The order of the unnatural-parity 2p 4ℓ levels of charges −1, −1, +5 with masses 2, 1, ∞

Particles 1, 2 and 3 have charges −1, −1, +5 and masses 2, 1, ∞, and move in continuous space. With ħ = 1,
H = p₁²/4 + p₂²/2 − 5/r₁ − 5/r₂ + 1/r₁₂,
where r₁ and r₂ are measured from particle 3.
Without the repulsion, the third Pᵉ, the second D° and the lowest Fᵉ levels coincide, in the shell 2p 4ℓ. Only the levels of parity (−1)^(L+1) are meant (ᵉ is even and ° odd), whose sectors have no s orbitals. In all these sectors the continuum starts at E∞ = −6.25, the 2p energy of the pair (1, 3). Prove in which order the levels lie, by enclosing their binding energies B = E∞ − E.

Bounds and intervals are rounded outwards (lower ends down, upper ends up). So are the percentages, which come from the printed intervals.

First-order perturbation theory, which proves no order, starts from B = 0.7813 and raises the energies by these amounts:
level | direct repulsion | B
Pᵉ | 0.2913 | 0.4900
D° | 0.3051 | 0.4762
Fᵉ | 0.3097 | 0.4716
It suggests the energy order Pᵉ < D° < Fᵉ.

A proof needs an upper bound on one level to fall below a lower bound on another. Bazley's projection replaces 1/r₁₂ by the inverse of the matrix of r₁₂ on j hydrogenic states, which by Cauchy–Schwarz lowers every level. It bounds B for each level and for the next one of its sector:
level | j | B ≤ | next level's B ≤ | exponents of r₁, r₂ in its trial function
Pᵉ | 13 | 0.5300 | 0.3370 | (5, 1.3) (5.8, 5.8)
D° | 11 | 0.5133 | 0.3290 | (5, 1.3) (5.8, 5.8)
Fᵉ | 9 | 0.5044 | 0.3240 | (5, 1.3) (3.8, 3.8)

With ρ the bound on the next level, Temple's inequality E ≥ ⟨H⟩ − σ²/(ρ − ⟨H⟩) turns a function of small variance σ² into a lower bound, and Lehmann's method picks the best one. Rayleigh–Ritz gives the upper bound. The functions are those exponentials times angular factors and polynomials of degree up to Ω in r₁, r₂, r₁₂. Some exponents were tuned beforehand with dozens of terms, which the times leave out. Brackets give the best interval for B so far, Bazley's bound included. A level is refined, up to Ω = 11 or 380 terms, only while its interval overlaps another's, and otherwise keeps its last one.
Ω = 2 (up to 16 terms, 0.2 s): Pᵉ [0.443, 0.530], D° [0.4970, 0.5133], Fᵉ [0.50133, 0.50181]. Nothing new is decided.
Ω = 3 (up to 38 terms, 0.3 s): Pᵉ [0.508, 0.529], D° [0.5039, 0.5056], Fᵉ [0.501550, 0.501575]. In energy, this puts Pᵉ below D° and Fᵉ; D° below Fᵉ.

So the energies obey Pᵉ < D° < Fᵉ. Between neighbours whose order is proved, B falls by 0.47 to 4.8% from Pᵉ to D° and 0.46 to 0.81% from D° to Fᵉ. First order has every proved pair right. Upper bounds on the energies alone would have put, for example, Fᵉ below D° at Ω = 2.